# A lower bound that keeps the on-site repulsion, by freezing one spin at a time: 5 electrons in 4 orbitals of the radical [CH]=C=C=O

The radical C₃HO (SMILES [CH]=C=C=O, with its heavy atoms numbered from the left). Bond lengths in Å: C1–C2 1.25; C2–C3 1.30; C3–O 1.17. We keep 5 electrons in 4 atom-centred combinations of ROHF/6-31G orbitals of the doublet, and freeze the other 22. They are 1 = sp(C1), 2 = p(C2), 3 = p(C3), 4 = p(O). Only the Coulomb integrals (pp|qq) are kept, and the mean field of the others is included in h.

H = Σ h_pq E_pq + ½ Σ (pq|rs) (E_pq E_rs − δ_qr E_ps), where E_pq = a†_p↑ a_q↑ + a†_p↓ a_q↓. It is defined by these rounded integrals, in units of 10 millihartree, with h_pq = h_qp and (pq|rs) = (qp|rs) = (rs|pq). Any others are zero.
h11 = −135, h22 = −157, h33 = −171, h44 = −191, h12 = 16, h13 = −4, h14 = 2, h23 = −18, h24 = 4, h34 = −19
(11|11) = 61, (11|22) = 33, (11|33) = 20, (11|44) = 14, (22|22) = 65, (22|33) = 35, (22|44) = 21, (33|33) = 65, (33|44) = 37, (44|44) = 81

Proved bounds are rounded outwards, gaps and percentages come from the printed bounds, and a number after “at most” is rounded up. Means, estimates and other approximate numbers below are rounded one at a time, so a list of them can miss its exact total in the last digit, and one that shows as zero may just be small.

The aim is to bound the lowest energy E of 5 electrons from below, by an argument whose matrices have only one row for each orbital. Write n1 = E_11, T12 = E_12 + E_21 and so on, and |A|² = A†A.

## A trial state

For an upper bound use a Gutzwiller state ψ. Start from the determinant with these molecular orbitals, given as unnormalized combinations of orbitals 1 to 4:
two electrons in each of (2, −1, 4, 10) and (10, −9, −5, −1)
one up electron in (10, 6, 10, −5)
Expand it in occupations of the original orbitals, and multiply each term by g_p for every doubly occupied p, with g = (0.5, 0.8, 0.8, 0.7).
Summing exactly over its 24 determinants gives, for the occupations and the main hops,
⟨n1⟩ ≈ 1.16, ⟨n2⟩ ≈ 1.13, ⟨n3⟩ ≈ 1.00, ⟨n4⟩ ≈ 1.70, ⟨T12⟩ ≈ −1.28, ⟨T23⟩ ≈ 1.21, ⟨T34⟩ ≈ 1.06
The one-electron part of H has the mean −896.527 and the repulsion 319.124, both rounded up, so E ≤ −577.40.

## Dropping the fluctuations

Measure the charges from round values near their means, δn = n − (1.2, 1.1, 1, 1.7), and let W = ½ Σ (pp|qq) δn_p δn_q, summed over all p and q. Then
H − W = −469.58 − 12.2 n1 − 7.7 n2 − 13.1 n3 − 16.9 n4 + 16 T12 − 4 T13 + 2 T14 − 18 T23 + 4 T24 − 19 T34
Call the matrix of this one-electron operator F. Its eigenvalues, rounded down and checked exactly, are −38.43, −25.08, −7.72 and 21.31. The Coulomb matrix (pp|qq) is positive definite, so dropping W and filling the lowest levels gives Onsager's bound, E ≥ −469.58 − 2·38.43 − 2·25.08 − 7.72 = −604.32.

That is about 26.92 below the upper bound, and ⟨W⟩ in ψ accounts for 22.13 of it, because hopping keeps the charges fluctuating:
⟨δn1²⟩ ≈ 0.25, ⟨δn2²⟩ ≈ 0.40, ⟨δn3²⟩ ≈ 0.38, ⟨δn4²⟩ ≈ 0.23

## How much on-site repulsion can be kept

The next argument can handle on-site terms ½ u_p δn_p², so take as much of them out of W as leaves the rest a sum of squares. Then Σ u_p c_p² can't exceed Σ (pp|qq) c_p c_q for any charges c that add up to zero. The tightest limits from moving one charge between two orbitals, along with the tightest for each orbital, are
u1 + u2 ≤ 60, u2 + u3 ≤ 60, u3 + u4 ≤ 72
W is smallest on a pattern of charges near c = (−1, 2, −2, 1), which gives the limit u1 + 4 u2 + 4 u3 + u4 ≤ 238.
Each unit of u_p gains about ½ ⟨δn_p²⟩, and the estimates here use unrounded values. Equal values can go up to about 23.6, for an estimated gain of 14.7. By this estimate, it is better to spend where the fluctuation is largest for its coefficient in these limits. Within the limits from every possible c, we maximize a weighted sum of the √(u_p + ū), where ū is the limit for equal values. We try weighting by the fluctuations, and then by how fast each u_p raises the next argument's bound, and keep the u with the higher bound. Tuning numerically gives
u = (29, 20, 24, 28), with an estimated gain of 15.2.
The δn add up to zero, so eliminate δn4 from W′ = W − ½ Σ u_p δn_p² and complete the square in each of the others in turn. The weights are about 29, 5.2 and 0.62, all positive, so W′ ≥ 0, and dropping it leaves a Hubbard model.

## Freezing one spin at a time

Let z_p = n_p − 1 and s_pσ = 2 a†_pσ a_pσ − 1, which is ±1. Then ½ u_p z_p² = Δ_p (1 + s_p↑ s_p↓), with Δ = u/4. Following Langer and Mattis, give half of this interaction to each spin. The up electrons then move in a potential ±Δ_p that the down electrons set:
K↑ = Σ M_pq (a†_p↑ a_q↑ − ½ δ_pq), with M_pq = f_pq + δ_pq Δ_p s_p↓,
and likewise for K↓. Off the diagonal, f = F. On it, f_pp = F_pp − u_p z̄_p − μ − v_p, where z̄ = z − δn is roughly the mean of z, and μ is a chemical potential, which is tuned, and usually puts zero between the filled and empty eigenvalues of f, or near a half-filled one. The terms v_p z_p are held back to cancel ones that the squares will produce, so v is adjusted to match those, both before and after the squares are rounded. Take
Δ = (7.25, 5, 6, 7)
z̄ = (0.2, 0.1, 0, 0.7)
μ = −11
v = (−2.6, −0.7, −0.5, −4.7)
Then f has the diagonal (−4.4, 2, −1.6, −20.8). The constant gains tr F + Σ Δ + ½ Σ u z̄² + μ Σ z, and becomes −469.58 − 49.9 + 25.25 + 7.54 − 11 = −497.69. So
H ≥ K↑ + K↓ − 497.69 − 2.6 z1 − 0.7 z2 − 0.5 z3 − 4.7 z4

For two vectors χ and φ, let C = Σ χ_p a_p↑ and B = Σ (Mφ)_p a_p↑. The s_p↓ commute with every a_q↑, so B†B + BB† is just |Mφ|², and the terms with six fermion operators cancel between these two squares:
|wC + B|² + |wC† − B†|² = w² |χ|² + |Mφ|² + w ([C†, B] + [B†, C])
If the χ and φ run over dual bases, the commutators add up to 4K↑. Since s² = 1, |Mφ|² = φ·Qφ + 2 Σ Δ_p φ_p (fφ)_p s_p↓, where Q = f² + Δ². So, dividing by 4w and adding the two spins,
K↑ + K↓ ≥ −Σ (w |χ|² + φ·Qφ/w)/2 − Σ r_p z_p, with r_p = Δ_p Σ φ_p (fφ)_p/w,
where the unlabelled sums run over the basis, and each member has its own w > 0. Call the first sum the cost. The lower triangle of Q, rounded, is
1: 348
2: 42, 625
3: −302, −147, 740
4: 90, 299, 346, 863

## Choosing the basis

The simplest choice makes χ = φ each orbital in turn, with w = √Q_pp. The cost is then about 18.7 + 25.0 + 27.2 + 29.4 = 100.3, which would give about −598.0 if the terms in z still cancelled. That wastes the off-diagonal part of Q. Replacing the basis vector φ⁽ᵏ⁾ by φ⁽ᵏ⁾ − x φ⁽ʲ⁾, and χ⁽ʲ⁾ by χ⁽ʲ⁾ + x χ⁽ᵏ⁾, keeps the bases dual. To second order it is best at x = Q_jk/(w_j (w_j + w_k)), where it gains Q_jk²/(2 w_j w_k (w_j + w_k)). These are the pairs with a Q_jk that is not rounded to zero, or the twelve largest if there are more, worked out from the unrounded Q.

| j, k | x | estimated gain |
| --- | --- | --- |
| 1, 2 | 0.05 | 0.04 |
| 1, 3 | −0.35 | 1.96 |
| 1, 4 | 0.10 | 0.15 |
| 2, 3 | −0.11 | 0.31 |
| 2, 4 | 0.22 | 1.12 |
| 3, 4 | 0.22 | 1.32 |

No basis can bring the cost below the trace of √Q, which is about 92.0. That is reached when Σ w χχᵀ = √Q, so take the χ from completing squares in √Q, which to first order gives the x above. We choose the basis before the last adjustment of v, and so with a Q slightly different from the one shown. The dual vectors φ form a triangular matrix. Round it to one decimal, move entries below its diagonal by 0.1 where that lowers the cost, and drop those that gain almost nothing. The χ are then the exact duals of the φ, and are shown rounded. Each w is near √(φ·Qφ/|χ|²), and each cost (w |χ|² + φ·Qφ/w)/2 is rounded up.

| φ | χ | φ·Qφ | w | cost |
| --- | --- | --- | --- | --- |
| (1, 0, 0, 0) | (1, 0, −0.5, 0.2) | 348 | 16 | 21.2 |
| (0, 1, 0, 0) | (0, 1, −0.2, 0.28) | 625 | 24 | 26.45 |
| (0.5, 0.2, 1, 0) | (0, 0, 1, 0.6) | 499 | 19 | 26.06 |
| (−0.5, −0.4, −0.6, 1) | (0, 0, 0, 1) | 337 | 18 | 18.37 |

They give r ≈ (−2.61, −0.76, −0.51, −4.67). Since |z_p| ≤ 1, what is left of Σ (v_p − r_p) z_p is at least −0.11. Hence
E ≥ −497.69 − 21.2 − 26.45 − 26.06 − 18.37 − 0.11 = −589.88
which closes 54% of the gap between Onsager's bound and the upper bound.

## Where the slack is

The lower bound is at most 12.48 below the upper bound. Evaluating each nonnegative part in ψ shows where that slack lies.

| part | slack |
| --- | --- |
| W′, the repulsion that was dropped | 6.89 |
| the squares of the first row | 0.65 |
| the squares of the second row | 0.60 |
| the squares of the third row | 1.43 |
| the squares of the fourth row | 2.78 |
| rounding, and the leftover terms in z | 0.12 |
| rounding of the total and of the rows above | 0.01 |

## Result

So −589.88 ≤ E ≤ −577.40 is proved for this Hamiltonian. The window is 12.48 wide (about 125 millihartree). Diagonalizing in floating point gives E ≈ −577.97, which isn't part of the proof.

# The same method for 5 electrons in 5 orbitals of the radical [CH2]C#CC

The radical C₄H₅ (SMILES [CH2]C#CC, with its heavy atoms numbered from the left). Bond lengths in Å: C2–C3 1.22; C1–H6 1.08. We keep 5 electrons in 5 atom-centred combinations of ROHF/6-31G* orbitals of the doublet, and freeze the other 24. They are 1 = sp(C1→H6), 2 = s(H6), 3 = p(C2), 4 = p(C3), 5 = p(C1). Only the Coulomb integrals (pp|qq) and the larger exchange integrals (pq|pq) are kept, and the mean field of the others is included in h.

H = Σ h_pq E_pq + ½ Σ (pq|rs) (E_pq E_rs − δ_qr E_ps), where E_pq = a†_p↑ a_q↑ + a†_p↓ a_q↓. It is defined by these rounded integrals, in units of 10 millihartree, with h_pq = h_qp and (pq|rs) = (qp|rs) = (rs|pq). Any others are zero.
h11 = −207, h22 = −161, h33 = −158, h44 = −122, h55 = −186, h12 = −42, h34 = −20, h35 = −16, h45 = 5
(11|11) = 81, (11|22) = 50, (11|33) = 32, (11|44) = 19, (11|55) = 59, (22|22) = 82, (22|33) = 23, (22|44) = 16, (22|55) = 37, (33|33) = 64, (33|44) = 36, (33|55) = 33, (44|44) = 62, (44|55) = 20, (55|55) = 58
(15|15) = 6

The aim is to bound the lowest energy E of 5 electrons from below, by an argument whose matrices have only one row for each orbital.

## A trial state

For an upper bound use a Gutzwiller state ψ. Start from the determinant with these molecular orbitals, given as unnormalized combinations of orbitals 1 to 5:
two electrons in each of (20, 17, 0, 0, 0) and (0, 0, 20, 20, 19)
one up electron in (0, 0, −2, −17, 20)
Expand it in occupations of the original orbitals, and multiply each term by g_p for every doubly occupied p, with g = (0.8, 0.85, 1, 0.5, 0.45).
Summing exactly over its 36 determinants gives, for the occupations and the main hops,
⟨n1⟩ ≈ 1.11, ⟨n2⟩ ≈ 0.89, ⟨n3⟩ ≈ 1.04, ⟨n4⟩ ≈ 0.95, ⟨n5⟩ ≈ 1.01, ⟨T12⟩ ≈ 1.95, ⟨T15⟩ ≈ 0.00, ⟨T34⟩ ≈ 1.51, ⟨T35⟩ ≈ 1.10, ⟨T45⟩ ≈ −0.02
The one-electron part of H has the mean −971.279 and the repulsion 352.316, both rounded up, so E ≤ −618.96.

## Dropping the fluctuations

Measure the charges from round values near their means, δn = n − (1.1, 0.9, 1, 1, 1), and let W = ½ Σ (pp|qq) δn_p δn_q, summed over all p and q. Each exchange integral contributes ½ (pq|pq)(T_pq² − n_p − n_q) to H. Centre its square in the same way, and let
X = 3 T15²
Then
H − W − X = −502.115 − 6.4 n1 + 2.8 n2 − 1.1 n3 + 0.3 n4 − 8.8 n5 − 42 T12 − 20 T34 − 16 T35 + 5 T45
Its eigenvalues, rounded down and checked exactly, are −44.06, −25.73, −9.95, 26.07 and 40.45. The Coulomb matrix (pp|qq) is positive definite, so dropping W and X and filling the lowest levels gives Onsager's bound, E ≥ −502.115 − 2·44.06 − 2·25.73 − 9.95 = −651.645.

That is about 32.69 below the upper bound, and ⟨W⟩ in ψ accounts for 24.56 of it, because hopping keeps the charges fluctuating:
⟨δn1²⟩ ≈ 0.40, ⟨δn2²⟩ ≈ 0.40, ⟨δn3²⟩ ≈ 0.37, ⟨δn4²⟩ ≈ 0.28, ⟨δn5²⟩ ≈ 0.18

## How much on-site repulsion can be kept

The next argument can handle on-site terms ½ u_p δn_p², so take as much of them out of W as leaves the rest a sum of squares. Then Σ u_p c_p² can't exceed Σ (pp|qq) c_p c_q for any charges c that add up to zero. The tightest limits from moving one charge between two orbitals, along with the tightest for each orbital, are
u1 + u2 ≤ 63, u1 + u5 ≤ 21, u3 + u4 ≤ 54, u3 + u5 ≤ 56
W is smallest on a pattern of charges near c = (−3, 0, −1, 0, 4), which gives the limit 9 u1 + u3 + 16 u5 ≤ 233.
Equal values can go up to about 8.8, for an estimated gain of 7.2. Tuning numerically gives
u = (6, 48, 23, 25, 7), with an estimated gain of 19.3.
With these values, the rest of W is smallest on a pattern of charges near c = (1, 0, 2, −1, −2), which gives the limit u1 + 4 u3 + u4 + 4 u5 ≤ 157.
The δn add up to zero, so eliminate δn5 from W′ = W − ½ Σ u_p δn_p² and complete the square in each of the others in turn. The weights are about 4.0, 3.9, 2.1 and 0.66, all positive, so W′ ≥ 0, and dropping it leaves a Hubbard model.

## Freezing one spin at a time

Take
Δ = (1.5, 12, 5.75, 6.25, 1.75)
z̄ = (0.1, −0.1, 0, 0, 0)
μ = −10
v = (−0.2, 2, 0.1, 1.4, −0.4)
Then f has the diagonal (3.2, 15.6, 8.8, 8.9, 1.6). The constant gains tr F + Σ Δ + ½ Σ u z̄² + μ Σ z, and becomes −502.115 − 13.2 + 27.25 + 0.27 = −487.795. So
H ≥ K↑ + K↓ − 487.795 − 0.2 z1 + 2 z2 + 0.1 z3 + 1.4 z4 − 0.4 z5

The lower triangle of Q, rounded, is
1: 1776
2: −790, 2151
3: 0, 0, 767
4: 0, 0, −434, 543
5: 0, 0, −266, 373, 287

## Choosing the basis

The simplest choice makes χ = φ each orbital in turn, with w = √Q_pp. The cost is then about 42.1 + 46.4 + 27.7 + 23.3 + 16.9 = 156.4, which would give about −644.2 if the terms in z still cancelled. That wastes the off-diagonal part of Q. These are the pairs with a Q_jk that is not rounded to zero, or the twelve largest if there are more, worked out from the unrounded Q.

| j, k | x | estimated gain |
| --- | --- | --- |
| 1, 2 | −0.21 | 1.80 |
| 3, 4 | −0.31 | 2.86 |
| 3, 5 | −0.22 | 1.70 |
| 4, 5 | 0.40 | 4.37 |

No basis can bring the cost below the trace of √Q, which is about 143.7. That is reached when Σ w χχᵀ = √Q, so take the χ from completing squares in √Q, which to first order gives the x above.

| φ | χ | φ·Qφ | w | cost |
| --- | --- | --- | --- | --- |
| (1, 0, 0, 0, 0) | (1, −0.2, 0, 0, 0) | 1776.5 | 41 | 42.99 |
| (0.2, 1, 0, 0, 0) | (0, 1, 0, 0, 0) | 1906.6 | 44 | 43.67 |
| (0, 0, 1, 0, 0) | (0, 0, 1, −0.3, −0.18) | 766.5 | 26 | 29.34 |
| (0, 0, 0.3, 1, 0) | (0, 0, 0, 1, 0.6) | 352 | 16 | 21.88 |
| (0, 0, 0, −0.6, 1) | (0, 0, 0, 0, 1) | 35.2 | 5.9 | 5.94 |

They give r ≈ (−0.165, 1.964, 0.075, 1.349, −0.415). Since |z_p| ≤ 1, what is left of Σ (v_p − r_p) z_p is at least −0.17. Hence
E ≥ −487.795 − 42.99 − 43.67 − 29.34 − 21.88 − 5.94 − 0.17 = −631.785
which closes 61% of the gap between Onsager's bound and the upper bound.

## Where the slack is

The lower bound is at most 12.83 below the upper bound.

| part | slack |
| --- | --- |
| W′, the repulsion that was dropped | 5.31 |
| X, the exchange squares | 3.00 |
| the squares of the first row | 0.51 |
| the squares of the second row | 0.23 |
| the squares of the third row | 0.99 |
| the squares of the fourth row | 0.55 |
| the squares of the fifth row | 2.04 |
| rounding, and the leftover terms in z | 0.19 |
| rounding of the total and of the rows above | 0.01 |

## Result

So, rounding outwards, −631.79 ≤ E ≤ −618.96 is proved for this Hamiltonian. The window is 12.83 wide (about 128 millihartree). Diagonalizing in floating point gives E ≈ −619.25, which isn't part of the proof.

# The same method for H₉⁻ on a square lattice with spacing 1.20 Å

H₉⁻, on the sites (0,0), (0,1), (1,0), (1,1), (1,2), (1,3), (1,4), (2,2), (3,2) of a square lattice with spacing 1.20 Å. We keep all 10 electrons, in 9 atom-centred combinations of RHF/cc-pVDZ orbitals. They are 1 = s(H1), 2 = s(H2), 3 = s(H3), 4 = s(H4), 5 = s(H5), 6 = s(H6), 7 = s(H7), 8 = s(H8), 9 = s(H9). Only the Coulomb integrals (pp|qq) are kept, and the mean field of the others is included in h.

H = Σ h_pq E_pq + ½ Σ (pq|rs) (E_pq E_rs − δ_qr E_ps), where E_pq = a†_p↑ a_q↑ + a†_p↓ a_q↓. It is defined by these rounded integrals, in millihartree, with h_pq = h_qp and (pq|rs) = (qp|rs) = (rs|pq). Any others are zero.
h11 = −2256, h22 = −2486, h33 = −2338, h44 = −2836, h55 = −2858, h66 = −2458, h77 = −1919, h88 = −2609, h99 = −2016, h12 = −188, h13 = −189, h14 = 7, h15 = 21, h16 = −4, h17 = −2, h18 = −2, h19 = −5, h23 = 23, h24 = −179, h25 = −69, h26 = −2, h27 = 4, h28 = 44, h29 = −9, h34 = −204, h35 = 52, h36 = −9, h37 = −3, h38 = −4, h39 = 1, h45 = −191, h46 = 53, h47 = −11, h48 = −63, h49 = 8, h56 = −205, h57 = 51, h58 = −181, h59 = 48, h67 = −191, h68 = −49, h69 = 1, h78 = 1, h79 = −5, h89 = −189
(11|11) = 732, (11|22) = 380, (11|33) = 368, (11|44) = 287, (11|55) = 194, (11|66) = 137, (11|77) = 105, (11|88) = 152, (11|99) = 119, (22|22) = 686, (22|33) = 277, (22|44) = 376, (22|55) = 303, (22|66) = 195, (22|77) = 137, (22|88) = 193, (22|99) = 135, (33|33) = 672, (33|44) = 390, (33|55) = 216, (33|66) = 144, (33|77) = 108, (33|88) = 194, (33|99) = 153, (44|44) = 807, (44|55) = 408, (44|66) = 217, (44|77) = 144, (44|88) = 308, (44|99) = 195, (55|55) = 801, (55|66) = 402, (55|77) = 214, (55|88) = 397, (55|99) = 211, (66|66) = 778, (66|77) = 390, (66|88) = 301, (66|99) = 191, (77|77) = 674, (77|88) = 192, (77|99) = 151, (88|88) = 779, (88|99) = 388, (99|99) = 663

The aim is to bound the lowest energy E of 10 electrons from below, by an argument whose matrices have only one row for each orbital.

## A trial state

For an upper bound use a Gutzwiller state ψ. Start from the determinant with these molecular orbitals, given as unnormalized combinations of orbitals 1 to 9:
two electrons in each of (−14, 7, −3, 27, 50, 18, −5, 22, −5), (4, −2, 1, −7, 0, 30, 50, −1, 0), (43, 50, −3, 3, 4, 1, −2, −5, 0), (5, −1, 0, −4, −3, −1, 0, 28, 50) and (11, −7, 50, 27, −6, −5, 5, 1, 0)
Expand it in occupations of the original orbitals, and multiply each term by g_p for every doubly occupied p, with g = (0.65, 0.7, 0.7, 0.75, 0.75, 0.85, 0.55, 0.85, 0.55).
Summing exactly over its 15876 determinants gives, for the occupations and the main hops,
⟨n1⟩ ≈ 1.02, ⟨n2⟩ ≈ 1.19, ⟨n3⟩ ≈ 1.36, ⟨n4⟩ ≈ 0.91, ⟨n5⟩ ≈ 1.18, ⟨n6⟩ ≈ 0.93, ⟨n7⟩ ≈ 1.21, ⟨n8⟩ ≈ 0.95, ⟨n9⟩ ≈ 1.25, ⟨T12⟩ ≈ 1.64, ⟨T13⟩ ≈ 0.52, ⟨T24⟩ ≈ 0.10, ⟨T25⟩ ≈ 0.56, ⟨T34⟩ ≈ 1.46, ⟨T35⟩ ≈ −0.55, ⟨T45⟩ ≈ 1.06, ⟨T46⟩ ≈ −0.03, ⟨T48⟩ ≈ 0.36, ⟨T56⟩ ≈ 0.81, ⟨T57⟩ ≈ −0.36, ⟨T58⟩ ≈ 0.77, ⟨T59⟩ ≈ −0.50, ⟨T67⟩ ≈ 1.67, ⟨T68⟩ ≈ 0.23, ⟨T89⟩ ≈ 1.66
The one-electron part of H has the mean −26040.1 and the repulsion 11527.6, both rounded up, so E ≤ −14512.5.

## Dropping the fluctuations

Measure the charges from round values near their means, δn = n − (1, 1.2, 1.4, 0.9, 1.2, 0.9, 1.2, 1, 1.2), and let W = ½ Σ (pp|qq) δn_p δn_q, summed over all p and q. Then
H − W = −14577.215 + 116.4 n1 + 158.9 n2 + 214.2 n3 + 170.7 n4 + 198.7 n5 + 101.7 n6 + 84 n7 + 156.2 n8 + 113.1 n9 − 188 T12 − 189 T13 + 7 T14 + 21 T15 − 4 T16 − 2 T17 − 2 T18 − 5 T19 + 23 T23 − 179 T24 − 69 T25 − 2 T26 + 4 T27 + 44 T28 − 9 T29 − 204 T34 + 52 T35 − 9 T36 − 3 T37 − 4 T38 + T39 − 191 T45 + 53 T46 − 11 T47 − 63 T48 + 8 T49 − 205 T56 + 51 T57 − 181 T58 + 48 T59 − 191 T67 − 49 T68 + T69 + T78 − 5 T79 − 189 T89
Its eigenvalues, rounded down and checked exactly, are −259.4, −169.4, −60.7, 8.6, 138.3, 183.7, 343.1, 509.1 and 620.2. The Coulomb matrix (pp|qq) is positive definite, so dropping W and filling the lowest levels gives Onsager's bound, E ≥ −14577.215 − 2·259.4 − 2·169.4 − 2·60.7 + 2·8.6 + 2·138.3 = −15262.415.

That is about 749.9 below the upper bound, and ⟨W⟩ in ψ accounts for 630.0 of it, because hopping keeps the charges fluctuating:
⟨δn1²⟩ ≈ 0.35, ⟨δn2²⟩ ≈ 0.35, ⟨δn3²⟩ ≈ 0.35, ⟨δn4²⟩ ≈ 0.39, ⟨δn5²⟩ ≈ 0.41, ⟨δn6²⟩ ≈ 0.37, ⟨δn7²⟩ ≈ 0.33, ⟨δn8²⟩ ≈ 0.38, ⟨δn9²⟩ ≈ 0.33

## How much on-site repulsion can be kept

The next argument can handle on-site terms ½ u_p δn_p², so take as much of them out of W as leaves the rest a sum of squares. Then Σ u_p c_p² can't exceed Σ (pp|qq) c_p c_q for any charges c that add up to zero. The tightest limits from moving one charge between two orbitals, along with the tightest for each orbital, are
u1 + u2 ≤ 658, u1 + u3 ≤ 668, u2 + u4 ≤ 741, u3 + u4 ≤ 699, u5 + u6 ≤ 775, u5 + u8 ≤ 786, u6 + u7 ≤ 672, u8 + u9 ≤ 666
W is smallest on a pattern of charges near c = (−1, 1, 1, −1, 0, 0, 0, 0, 0), which gives the limit u1 + u2 + u3 + u4 ≤ 997.
Equal values can go up to about 243, for an estimated gain of 396. Tuning numerically gives
u = (256, 228, 224, 232, 268, 252, 312, 276, 300), with an estimated gain of 424.
With these values, the rest of W is smallest on a pattern of charges near c = (−1, 1, 1, 0, −3, 2, −1, 3, −2), which gives the limit u1 + u2 + u3 + 9 u5 + 4 u6 + u7 + 9 u8 + 4 u9 ≤ 8284.
The δn add up to zero, so eliminate δn9 from W′ = W − ½ Σ u_p δn_p² and complete the square in each of the others in turn. The weights are about 301, 77, 76, 28, 98, 73, 8.1 and 2.4, all positive, so W′ ≥ 0, and dropping it leaves a Hubbard model.

## Freezing one spin at a time

Take
Δ = (64, 57, 56, 58, 67, 63, 78, 69, 75)
z̄ = (0, 0.2, 0.4, −0.1, 0.2, −0.1, 0.2, 0, 0.2)
μ = 146
v = (−5.6, −13.7, −16.4, 3.9, −5.9, 2.9, −27.4, 7.2, −24.9)
Then f has the diagonal (−24, −19, −5, 44, 5, −22, −97, 3, −68). The constant gains tr F + Σ Δ + ½ Σ u z̄² + μ Σ z, and becomes −14577.215 + 1313.9 + 587 + 42.5 + 146 = −12487.815. So
H ≥ K↑ + K↓ − 12487.815 − 5.6 z1 − 13.7 z2 − 16.4 z3 + 3.9 z4 − 5.9 z5 + 2.9 z6 − 27.4 z7 + 7.2 z8 − 24.9 z9

The lower triangle of Q, rounded, is
1: 76276
2: 992, 78322
3: 866, 67729, 83838
4: 68233, −298, −23512, 122450
5: 2248, 24621, 35872, −7108, 128592
6: −1198, 2356, −19749, 47683, −7876, 88271
7: 1838, −1236, 7382, −19502, 35669, 11664, 54751
8: −10577, 25149, 5087, 20416, 8323, 34273, 1864, 81579
9: 3411, −11336, 2291, 4027, 29765, 739, 2776, 2649, 48471

## Choosing the basis

The simplest choice makes χ = φ each orbital in turn, with w = √Q_pp. The cost is then about 276 + 280 + 290 + 350 + 359 + 297 + 234 + 286 + 220 = 2592, which would give about −15080 if the terms in z still cancelled. That wastes the off-diagonal part of Q. These are the pairs with a Q_jk that is not rounded to zero, or the twelve largest if there are more, worked out from the unrounded Q.

| j, k | x | estimated gain |
| --- | --- | --- |
| 1, 4 | 0.39 | 38.5 |
| 2, 3 | 0.43 | 49.7 |
| 2, 5 | 0.14 | 4.7 |
| 2, 8 | 0.16 | 7.0 |
| 3, 4 | −0.13 | 4.3 |
| 3, 5 | 0.19 | 9.6 |
| 3, 6 | −0.12 | 3.9 |
| 4, 6 | 0.21 | 16.9 |
| 4, 8 | 0.09 | 3.3 |
| 5, 7 | 0.17 | 12.8 |
| 5, 9 | 0.14 | 9.7 |
| 6, 8 | 0.20 | 11.9 |

No basis can bring the cost below the trace of √Q, which is about 2326. That is reached when Σ w χχᵀ = √Q, so take the χ from completing squares in √Q, which to first order gives the x above.

| φ | χ | φ·Qφ | w | cost |
| --- | --- | --- | --- | --- |
| (1, 0, 0, 0, 0, 0, 0, 0, 0) | (1, 0, 0, 0.6, 0, −0.06, 0.042, −0.082, −0.012) | 76276 | 236 | 323.6 |
| (0, 1, 0, 0, 0, 0, 0, 0, 0) | (0, 1, 0.6, 0.02, 0.12, 0.048, −0.0696, 0.2418, −0.1249) | 78322 | 232 | 337.7 |
| (0, −0.6, 1, 0, 0, 0, 0, 0, 0) | (0, 0, 1, −0.3, 0.2, −0.22, 0.094, −0.173, 0.213) | 30759 | 156 | 197.1 |
| (−0.6, −0.2, 0.3, 1, 0, 0, 0, 0, 0) | (0, 0, 0, 1, 0, 0.4, −0.28, 0.212, 0.049) | 56519 | 210 | 269.6 |
| (0, 0, −0.2, 0, 1, 0, 0, 0, 0) | (0, 0, 0, 0, 1, 0, 0.2, 0.02, 0.182) | 117597 | 331 | 355.4 |
| (0.3, −0.1, 0.1, −0.4, 0, 1, 0, 0, 0) | (0, 0, 0, 0, 0, 1, 0.3, 0.13, −0.02) | 57182 | 227 | 251.7 |
| (−0.3, 0.1, 0, 0.4, −0.2, −0.3, 1, 0, 0) | (0, 0, 0, 0, 0, 0, 1, 0.1, −0.09) | 28078 | 166 | 169.1 |
| (0.2, −0.3, 0.1, −0.2, 0, −0.1, −0.1, 1, 0) | (0, 0, 0, 0, 0, 0, 0, 1, 0.1) | 58096 | 240 | 242.3 |
| (0, 0.3, −0.2, 0, −0.2, 0, 0.1, −0.1, 1) | (0, 0, 0, 0, 0, 0, 0, 0, 1) | 34764 | 186 | 186.5 |

They give r ≈ (−4.9, −14.0, −16.0, 3.6, −5.7, 2.3, −27.0, 7.0, −25.0). Since |z_p| ≤ 1, what is left of Σ (v_p − r_p) z_p is at least −3.2. Hence
E ≥ −12487.815 − 323.6 − 337.7 − 197.1 − 269.6 − 355.4 − 251.7 − 169.1 − 242.3 − 186.5 − 3.2 = −14824.015
which closes 58% of the gap between Onsager's bound and the upper bound.

## Where the slack is

The lower bound is at most 311.6 below the upper bound.

| part | slack |
| --- | --- |
| W′, the repulsion that was dropped | 205.7 |
| the squares of the first row | 7.4 |
| the squares of the second row | 10.7 |
| the squares of the third row | 17.4 |
| the squares of the fourth row | 17.3 |
| the squares of the fifth row | 11.0 |
| the squares of the sixth row | 10.3 |
| the squares of the seventh row | 12.1 |
| the squares of the eighth row | 9.2 |
| the squares of the ninth row | 7.0 |
| rounding, and the leftover terms in z | 3.4 |
| rounding of the total and of the rows above | 0.1 |

## Result

So, rounding outwards, −14824.1 ≤ E ≤ −14512.5 is proved for this Hamiltonian. The window is 311.6 millihartree wide. Diagonalizing in floating point gives E ≈ −14534.8, which isn't part of the proof.